A strict-correlation bound on the ground state of two electrons hopping on 11 sites of a square lattice

A finite lattice model has two spin-polarized electrons, at most one per site. The sites are A (2,0), B (0,1), C (1,1), D (2,1), E (3,1), F (4,1), G (1,2), H (2,2), J (3,2), K (1,3), L (2,3):

      A
  B C D E F
    G H J
    K L

The softened Coulomb pair energy 200/√(r² + 1) is rounded to w = 141, 115, 89, 82, 67, 63, 60, 53, 49 at squared distances r² = 1, 2, 4, 5, 8, 9, 10, 13, 16. A trap 42r² around H gives the rounded site energies v = A 168, B 210, C 84, D 42, E 84, F 210, G 42, H 0, J 42, K 84, L 42. With n_i counting the particles on site i, the Hamiltonian is Ĥ = T + Σ v_i n_i + W, where W is the total repulsion and T hops with amplitude −t = −20 along the bonds AD, BC, CD, CG, DE, DH, EF, EJ, GH, GK, HJ, HL, KL. E₀ is its lowest eigenvalue.

Bounds are rounded outwards (lower ones down, upper ones up). Gaps come from the printed numbers.

The pair energies are
   B   C   D   E   F   G   H   J   K   L
A 82 115 141 115  82  82  89  82  60  63
B    141  89  63  49 115  82  60  82  67
C        141  89  63 141 115  82  89  82
D            141  89 115 141 115  82  89
E                141  82 115 141  67  82
F                     60  82 115  53  67
G                        141  89 141 115
H                            141 115 141
J                                 82 115
K                                    141

Upper bounds. Without hopping, a best configuration (list of occupied sites) is DL, with repulsion 89 and site energy 84, so E₀ ≤ 173. A trial vector from diagonalizing 55 states gives E₀ ≤ 114.03, with ⟨n⟩ = A 0.01, B 0.0003, C 0.03, D 0.37, E 0.19, F 0.003, G 0.27, H 0.37, J 0.24, K 0.18, L 0.34. Gaps are relative to the 58.97 that hopping gains.

Lower bounds. For any potential u, Ĥ = (T + Σ (v_i + u_i) n_i) + (W − Σ u_i n_i). The first part describes free fermions, and is at least the sum of its lowest filled levels, which are rounded down here. The second is classical, and is at least its minimum over the 55 configurations.
1. Take u = 0. The filled levels sum to −27.61 + 26.82 = −0.79. The classical minimum is 49, at BF. So E₀ ≥ 48.21 (gap 112%).
2. Take u = −v, which leaves bare hopping. The filled levels sum to −56.19 − 33.03 = −89.22. The classical minimum is 89 + 84 = 173, at DL (tied with GJ). So E₀ ≥ 83.78 (gap 51%).
3. Take the mean field of the trial occupations, Σ_{j≠i} w_ij ⟨n_j⟩, rounded and shifted: u = (22, 0, 52, 26, 32, 6, 38, 56, 40, 32, 25). The filled levels sum to 18.23 + 55.55 = 73.78. The classical minimum is 82 − 92 = −10, at CJ. So E₀ ≥ 63.78 (gap 85%).
4. Maximize over u, which is Kohn–Sham theory with the strictly correlated functional, and round: u = (7, 0, 33, 46, 33, 0, 47, 82, 42, 33, 43). The filled levels sum to 35.75 + 68.46 = 104.21. The classical minimum is 89 − 89 = 0, at AH (tied with BH, CH, DL, EH, FH, GJ and HK). So E₀ ≥ 104.21 (gap 17%).

Before u is rounded, mixtures of the free ground states and of the classical minima share one density, A 0.01, B 0.0005, C 0.04, D 0.35, E 0.17, F 0.003, G 0.28, H 0.38, J 0.28, K 0.16, L 0.35 (uncertified; rounding makes them total 2.02). The determinant of the filled levels is itself a trial state, with energy at most 116.0. The gap of 9.82 has two sources: the trial vector lies 1.59 above step 4's sum of levels and 8.23 above its classical minimum. Eight of the vector's likeliest configurations are
configuration | repulsion W | Σu | W − Σu above its minimum | probability
DL | 89 | 89 | 0 | 0.163
GJ | 89 | 89 | 0 | 0.099
DH | 141 | 128 | 13 | 0.084
HL | 141 | 125 | 16 | 0.066
DG | 115 | 93 | 22 | 0.066
EH | 115 | 115 | 0 | 0.064
DK | 82 | 79 | 3 | 0.058
HK | 115 | 115 | 0 | 0.052

Changing the hopping, with u optimized anew and each gap relative to that hopping's gain:
t | E₀ ≥, with u = 0 | E₀ ≥, best u | E₀ ≤ | gap
3 | 89.7 | 167.90 | 170.47 | 102%
8 | 82.3 | 150.88 | 157.99 | 47%
20 | 48.2 | 104.21 | 114.03 | 17%
30 | 11.8 | 63.58 | 73.40 | 9.9%
80 | −195.6 | −151.46 | −140.99 | 3.3%
300 | −1164.7 | −1126.38 | −1114.49 | 0.92%